Weighted clusters for the spin-1 Heisenberg model on a modulated simple cubic lattice, J = (0.2, 1, 0.5, 1)

Spins 1 sit on an infinite simple cubic lattice with a periodic pattern of couplings. Its 3D cell has two sites (A1, A2), and A2(0,1,0) is A2 shifted by (0,1,0) cells. Each cell's six bonds form four symmetry classes:
class 1, J₁ = 0.2: A1–A2 (making dimers)
class 2, J₂ = 1: A1–A2(0,1,0), A1–A2(−1,0,−1) (making chains)
class 3, J₃ = 0.5: A1–A2(0,0,−1), A1–A2(−1,1,0) (making chains)
class 4, J₄ = 1: A1–A2(−1,1,−1) (making dimers)
H = Σ J Sᵢ·Sⱼ counts each bond once, with ħ = 1. Bound the ground-state energy per site, e.

Bounds are rounded outwards (lower ones down, upper ones up). Unless stated otherwise, gaps and percentages come from the printed numbers.

Let c₁, c₂, c₃, c₄ be the means of ⟨S·S⟩ over each class. Then e = 0.1 c₁ + c₂ + 0.5 c₃ + 0.5 c₄. Adding angular momenta shows c₁ + 2c₂ + c₄ ≥ −5 on a four-arm star (A1, A2, A2(0,1,0), A2(−1,0,−1), A2(−1,1,−1)), 2c₂ + c₃ + c₄ ≥ −5 on a four-arm star (A1, A2(0,1,0), A2(0,0,−1), A2(−1,0,−1), A2(−1,1,−1)) and 2c₂ + 2c₃ + c₄ ≥ −6 on a five-arm star (A1, A2(0,1,0), A2(0,0,−1), A2(−1,1,0), A2(−1,0,−1), A2(−1,1,−1)). Multiplying by 0.1, 0.3 and 0.1 and summing gives e ≥ −2.6000.

Any state bounds e from above. These repeat a unit along the given cell vectors, perhaps with commuting or disjoint gates on top, so that interval arithmetic can evaluate them on the infinite lattice.
optimized unit | repeated by | e ≤
two unentangled spins | (1,0,0) (0,1,0) (0,0,1) | −2.1 + 10⁻⁶
two spins with 6 commuting gates exp(−iθSᶻSᶻ), one a bond, in local axes | (1,0,0) (0,1,0) (0,0,1) | −2.3233
one 10-site cluster | (2,0,1) (1,−1,1) (0,1,2) | −2.2528
one 10-site cluster joined by two 3-site and two 2-site gates | (1,0,2) (1,−1,−1) (0,2,1) | −2.3137

For Anderson's cluster bound, spread one cell's total couplings, 0.2 for c₁, 2 for c₂, 1 for c₃ and 1 for c₄, over the matching terms in a cluster, to make an operator W. Averaged over its symmetry copies, ⟨W⟩ = 2e in the ground state, so e ≥ λ/2 for its lowest eigenvalue λ. The weights can be tuned, and other terms added with weights that cancel over equivalent places, since neither changes that average. These are four of 25 clusters tried with tuned weights, each the best trade-off of bound and simplicity in its size range, except III, picked as a weaker contrast:
I, A1 with its six neighbours: A1, A2(−1,1,−1), A2, A2(0,0,−1), A2(−1,1,0), A2(0,1,0), A2(−1,0,−1)
II, A1 with its six neighbours and one further site: A1, A2(−1,1,−1), A2, A1(1,−1,1), A2(0,0,−1), A2(−1,1,0), A2(0,1,0), A2(−1,0,−1)
III, a hexagon with two of its 20 neighbours: A1, A2, A1(0,−1,0), A2(−1,0,0), A1(−1,0,0), A2(−1,1,0), A1(0,0,1), A2(−1,0,−1)
IV, A1 with its six neighbours and three further sites: A1, A2(−1,1,−1), A2, A1(1,−1,1), A2(0,0,−1), A2(−1,1,0), A2(0,1,0), A2(−1,0,−1), A1(0,−1,0), A1(1,0,1)

The table has certified lower bounds on e, with the number of free weights in brackets. The gap is from a row's best bound to the best trial state's energy, relative to that energy's magnitude, 2.3233.
cluster | sites | bonds by class | equal weights | tuned weights | added pair terms | added four-site terms | gap | seconds
I | 7 | 1+2+2+1 | −2.5209 | none free | −2.5093 (4) | none free | 8.0% | 0.1
II | 8 | 1+2+2+2 | −2.6654 | −2.5208 (1) | −2.5093 (8) | none free | 8.0% | 0.6
III | 8 | 2+4+4+2 | −2.7946 | none free | −2.7851 (2) | none free | 20% | 0.3
IV | 10 | 1+4+2+4 | −2.5890 | −2.5131 (3) | −2.5033 (20) | not run | 7.7% | 9
On IV, tuned weights close 29% of the gap from −2.5890 and added pair terms 3.7%. The 7 sites of I beat the 8 of III by 0.2758.

Number the sites of I from 1 to 7. Each row's terms share its weight evenly.
for | terms | weight
c₁ | 1–3 | 0.2
c₂ | 1–6, 1–7 | 2
c₃ | 1–4, 1–5 | 1
c₄ | 1–2 | 1
For total Sᶻ = 3, 4, 5, 6, 7, W's lowest levels are −5.0418, −5.0418, −5.0418, −0.8573, 4.2000, and no other sector goes below the least of them. Interval Cholesky factorization proves W ≥ −5.0418, so e ≥ −2.5209.

That optimum still tells apart operators that the lattice makes equivalent. Added terms equalize the sets (a) and (b) in turn, each the best of up to four tried, using two of the four further free weights.
set | added terms | mean just before its turn | weight
(a) | S·S on 2–6, 2–7 | 1.000 | 0.7
(a) | S·S on 3–6, 3–7 | 0.964 | −0.7
(b) | S·S on 2–4, 2–5 | 0.975 | −0.2
(b) | S·S on 3–4, 3–5 | 0.996 | 0.2
The four earlier weights are now 0.2, 2, 1, 1. With this rounding, W ≥ −5.0194, so e ≥ −2.5097, a gain of 0.0112. With unrounded weights, the two steps bring 89% and 11% of the gain. The table's −2.5093 comes from a separate certificate, with all four free weights tuned to seven decimals.

The best lower bound is the table's entry for IV with added pair terms, whose certificate isn't printed. So −2.5033 ≤ e ≤ −2.3233, which is 0.2233 to 0.4033 below the unentangled state's −2.1. Quantum Monte Carlo on 1024 sites at temperature 1/20 gives an uncertified −2.3548 ± 0.0005, 83% of the way from the lower bound to the upper.
uncertified mean | optimum of cluster IV | best trial state | difference × coefficient in e
c₁ | −0.9526 | −0.9380 | 0.0015
c₂ | −1.2568 | −1.1498 | 0.1070
c₃ | −1.0786 | −1.0096 | 0.0345
c₄ | −1.2237 | −1.1498 | 0.0370
The last column adds up to 0.1800, which is cluster IV's gap.

Retuning cluster II, without added terms, at other values of J₄ gives these bounds, beside its uncertified means:
J₄ | e ≥ | c₁ | c₂ | c₃ | c₄
0.25 | −2.1010 | −0.90 | −1.36 | −1.07 | −0.93
0.5 | −2.2261 | −0.90 | −1.33 | −1.07 | −1.07
0.75 | −2.3671 | −0.90 | −1.31 | −1.06 | −1.18
1.25 | −2.6843 | −0.88 | −1.25 | −1.02 | −1.34
1.5 | −2.8561 | −0.85 | −1.22 | −1.00 | −1.40
2 | −3.2196 | −0.81 | −1.16 | −0.96 | −1.50
Used as a trial state at another J₄, the original ground state has energy e + (0.5 c₄)(J₄ − 1), which can't be below that row's bound. Since e ≤ −2.3233, J₄ = 2 gives c₄ ≥ (−3.2196 + 2.3233)/0.5 ≥ −1.793 and J₄ = 0.25 gives c₄ ≤ (−2.1010 + 2.3233)/(−0.375) ≤ −0.592.